Anticommuting sets for a multi-spin Ising model in a transverse field on a graph of seven sites and ten bonds

Each site has a spin ½ with Pauli matrices X, Y, Z, and a string is a product of these. Enclose the lowest eigenvalue E₀ of
  (a) H = −2Z₁Z₂Z₃Z₅ − 2Z₁Z₂Z₄Z₅ − 2Z₁Z₃Z₄ − 2Z₃Z₄Z₅ − 2Z₄Z₅Z₆ − X₁ − X₂ − X₃ − X₄ − X₅ − X₆ − X₇
  (b) H = −Z₁Z₂Z₃Z₅ − Z₁Z₂Z₄Z₅ − Z₁Z₃Z₄ − Z₃Z₄Z₅ − Z₄Z₅Z₆ − X₁ − X₂ − X₃ − X₄ − X₅ − X₆ − X₇

Bounds are rounded outwards (lower ones down, upper ones up). Percentages come from the rounded numbers as printed.

(a) Giving each term its own lowest eigenvalue, E₀ ≥ −17. These terms anticommute:
  Z₁Z₂Z₃Z₅ with X₁, X₂, X₃, X₅
  Z₁Z₂Z₄Z₅ with X₁, X₂, X₄, X₅
  Z₁Z₃Z₄ with X₁, X₃, X₄
  Z₃Z₄Z₅ with X₃, X₄, X₅
  Z₄Z₅Z₆ with X₄, X₅, X₆
A sum Σ aP of mutually anticommuting strings squares to Σ a², so it is at least −√(Σ a²). Splitting the terms into such groups,
  −X₂ − 2Z₁Z₂Z₃Z₅ ≥ −√(1 + 4) = −√5
  −X₃ − 2Z₁Z₃Z₄ ≥ −√(1 + 4) = −√5
  −X₄ − 2Z₁Z₂Z₄Z₅ ≥ −√(1 + 4) = −√5
  −X₅ − 2Z₃Z₄Z₅ ≥ −√(1 + 4) = −√5
  −X₆ − 2Z₄Z₅Z₆ ≥ −√(1 + 4) = −√5
  −X₁ − X₇ ≥ −2 (term by term)
and E₀ ≥ −2 − 5√5 ≥ −13.1804.

Putting a = ⟨P⟩ gives Σ⟨P⟩² ≤ 1 on any such set. These inequalities can be added with weights, even where the sets overlap. The weighted sets
  3 × {Z₁Z₃Z₄, X₁}
  3 × {Z₁Z₃Z₄, X₃}
  2 × {Z₁Z₂Z₃Z₅, X₁}
  4 × {Z₁Z₂Z₃Z₅, X₅}
  5 × {Z₁Z₂Z₄Z₅, X₂}
  1 × {Z₁Z₂Z₄Z₅, X₄}
  2 × {Z₃Z₄Z₅, X₃}
  4 × {Z₃Z₄Z₅, X₄}
  1 × {Z₄Z₅Z₆, X₅}
  5 × {Z₄Z₅Z₆, X₆}
  3 × {X₇}
add up to 6⟨Z₁Z₂Z₃Z₅⟩² + 6⟨Z₁Z₂Z₄Z₅⟩² + 6⟨Z₁Z₃Z₄⟩² + 6⟨Z₃Z₄Z₅⟩² + 6⟨Z₄Z₅Z₆⟩² + 5⟨X₁⟩² + 5⟨X₂⟩² + 5⟨X₃⟩² + 5⟨X₄⟩² + 5⟨X₅⟩² + 5⟨X₆⟩² + 3⟨X₇⟩² ≤ 33. By Cauchy–Schwarz, with each squared coupling divided by its coefficient in that sum,
  ⟨H⟩² ≤ 33·(4/6 + 4/6 + 4/6 + 4/6 + 4/6 + 1/5 + 1/5 + 1/5 + 1/5 + 1/5 + 1/5 + 1/3) = 803/5,
so E₀ ≥ −12.6729.

For an upper bound, take these blocks side by side (unnormalized, with Z = 1 on ↑):
  7|↑↓↑⟩ + |↓↓↑⟩ on sites 1, 4 and 5, with ⟨X₁⟩ = 7/25, ⟨X₄⟩ = ⟨X₅⟩ = 0, ⟨Z₁Z₄⟩ = ⟨Z₁Z₄Z₅⟩ = −24/25, ⟨Z₁Z₅⟩ = 24/25, ⟨Z₄Z₅⟩ = −1
  |↑↓⟩ + |↓↑⟩ + 7|↓↓⟩ on sites 2 and 3, with ⟨X₂⟩ = ⟨X₃⟩ = 14/51, ⟨Z₂⟩ = ⟨Z₃⟩ = −49/51, ⟨Z₂Z₃⟩ = 47/51
  |↑⟩ + 4|↓⟩ on site 6, with ⟨X₆⟩ = 8/17, ⟨Z₆⟩ = −15/17
  |↑⟩ + |↓⟩ on site 7, with ⟨X₇⟩ = 1
A term's mean is the product of its parts' means in the blocks. This gives ⟨H⟩ = −2·(24/25)·(47/51) − 2·(−24/25)·(−49/51) − 2·(−24/25)·(−49/51) − 2·(−49/51)·(−1) − 2·(−1)·(−15/17) − 7/25 − 14/51 − 14/51 − 8/17 − 1 = −4864/425 ≤ −11.4447.

Hence −12.6729 ≤ E₀ ≤ −11.4447, a gap of 11% of the trial energy's depth below the spectrum's mean (at 0). Numerically (uncertified) E₀ ≈ −11.7129, so the lower bound has 78% of the slack. In the numerical ground state the sets have Σ⟨P⟩² ≈ 0.93, 0.93, 0.88, 0.86, 0.94, 0.88, 0.95, 0.94, 0.76, 0.97, 1.00. Equality in the bound would need, among other things, ⟨X₅⟩ ≈ 0.52, ⟨X₄⟩ ≈ 0.52 and ⟨X₁⟩ ≈ 0.52, where that state has 0.16, 0.18 and 0.20.

(b) Term by term, E₀ ≥ −12. Grouping the terms,
  −X₂ − Z₁Z₂Z₃Z₅ ≥ −√(1 + 1) = −√2
  −X₃ − Z₁Z₃Z₄ ≥ −√(1 + 1) = −√2
  −X₄ − Z₁Z₂Z₄Z₅ ≥ −√(1 + 1) = −√2
  −X₅ − Z₃Z₄Z₅ ≥ −√(1 + 1) = −√2
  −X₆ − Z₄Z₅Z₆ ≥ −√(1 + 1) = −√2
  −X₁ − X₇ ≥ −2 (term by term)
and E₀ ≥ −2 − 5√2 ≥ −9.0711.

The weighted sets
  3 × {Z₁Z₃Z₄, X₁}
  3 × {Z₁Z₃Z₄, X₃}
  2 × {Z₁Z₂Z₃Z₅, X₁}
  4 × {Z₁Z₂Z₃Z₅, X₅}
  5 × {Z₁Z₂Z₄Z₅, X₂}
  1 × {Z₁Z₂Z₄Z₅, X₄}
  2 × {Z₃Z₄Z₅, X₃}
  4 × {Z₃Z₄Z₅, X₄}
  1 × {Z₄Z₅Z₆, X₅}
  5 × {Z₄Z₅Z₆, X₆}
  4 × {X₇}
add up to 6⟨Z₁Z₂Z₃Z₅⟩² + 6⟨Z₁Z₂Z₄Z₅⟩² + 6⟨Z₁Z₃Z₄⟩² + 6⟨Z₃Z₄Z₅⟩² + 6⟨Z₄Z₅Z₆⟩² + 5⟨X₁⟩² + 5⟨X₂⟩² + 5⟨X₃⟩² + 5⟨X₄⟩² + 5⟨X₅⟩² + 5⟨X₆⟩² + 4⟨X₇⟩² ≤ 34. By Cauchy–Schwarz,
  ⟨H⟩² ≤ 34·(1/6 + 1/6 + 1/6 + 1/6 + 1/6 + 1/5 + 1/5 + 1/5 + 1/5 + 1/5 + 1/5 + 1/4) = 2329/30,
so E₀ ≥ −8.8110.

For an upper bound, start from the state with X₁ = X₂ = X₃ = X₄ = X₅ = X₆ = X₇ = 1. With c = cos θ and s = sin θ, U = exp(iθG/2) has U†PU = cP + i·sPG if P anticommutes with G. Apply U in turn for
  G = Z₁Z₃Y₄, c₁ = 24/25, s₁ = 7/25
  G = Z₃Z₄Y₅, c₂ = 24/25, s₂ = 7/25
  G = Z₄Z₅Y₆, c₃ = 24/25, s₃ = 7/25
  G = Z₁Y₂Z₄Z₅, c₄ = 24/25, s₄ = 7/25
Only products of the fixed strings have nonzero means in the starting state, so ⟨Z₁Z₂Z₃Z₅⟩ = 0, ⟨Z₁Z₂Z₄Z₅⟩ = s₄ = 7/25, ⟨Z₁Z₃Z₄⟩ = s₁ = 7/25, ⟨Z₃Z₄Z₅⟩ = s₂ = 7/25, ⟨Z₄Z₅Z₆⟩ = s₃ = 7/25, ⟨X₁⟩ = c₁c₄ = 576/625, ⟨X₂⟩ = c₄ = 24/25, ⟨X₃⟩ = c₁c₂ = 576/625, ⟨X₄⟩ = c₁c₂c₃c₄ = 331776/390625, ⟨X₅⟩ = c₂c₃c₄ = 13824/15625, ⟨X₆⟩ = c₃ = 24/25, ⟨X₇⟩ = 1. This gives ⟨H⟩ = −7/25 − 7/25 − 7/25 − 7/25 − 576/625 − 24/25 − 576/625 − 331776/390625 − 13824/15625 − 24/25 − 1 ≤ −7.6172.

Hence −8.8110 ≤ E₀ ≤ −7.6172, a gap of 16% of the trial energy's depth below the spectrum's mean (at 0). Numerically E₀ ≈ −7.8894, so the lower bound has 77% of the slack. In the ground state the sets have Σ⟨P⟩² ≈ 0.81, 0.79, 0.75, 0.68, 0.88, 0.68, 0.81, 0.75, 0.69, 0.97, 1.00. Equality in the bound would need, among other things, ⟨Z₁Z₂Z₃Z₅⟩ ≈ 0.64, ⟨Z₁Z₂Z₄Z₅⟩ ≈ 0.64 and ⟨Z₄Z₅Z₆⟩ ≈ 0.64, where that state has 0.41, 0.41 and 0.42.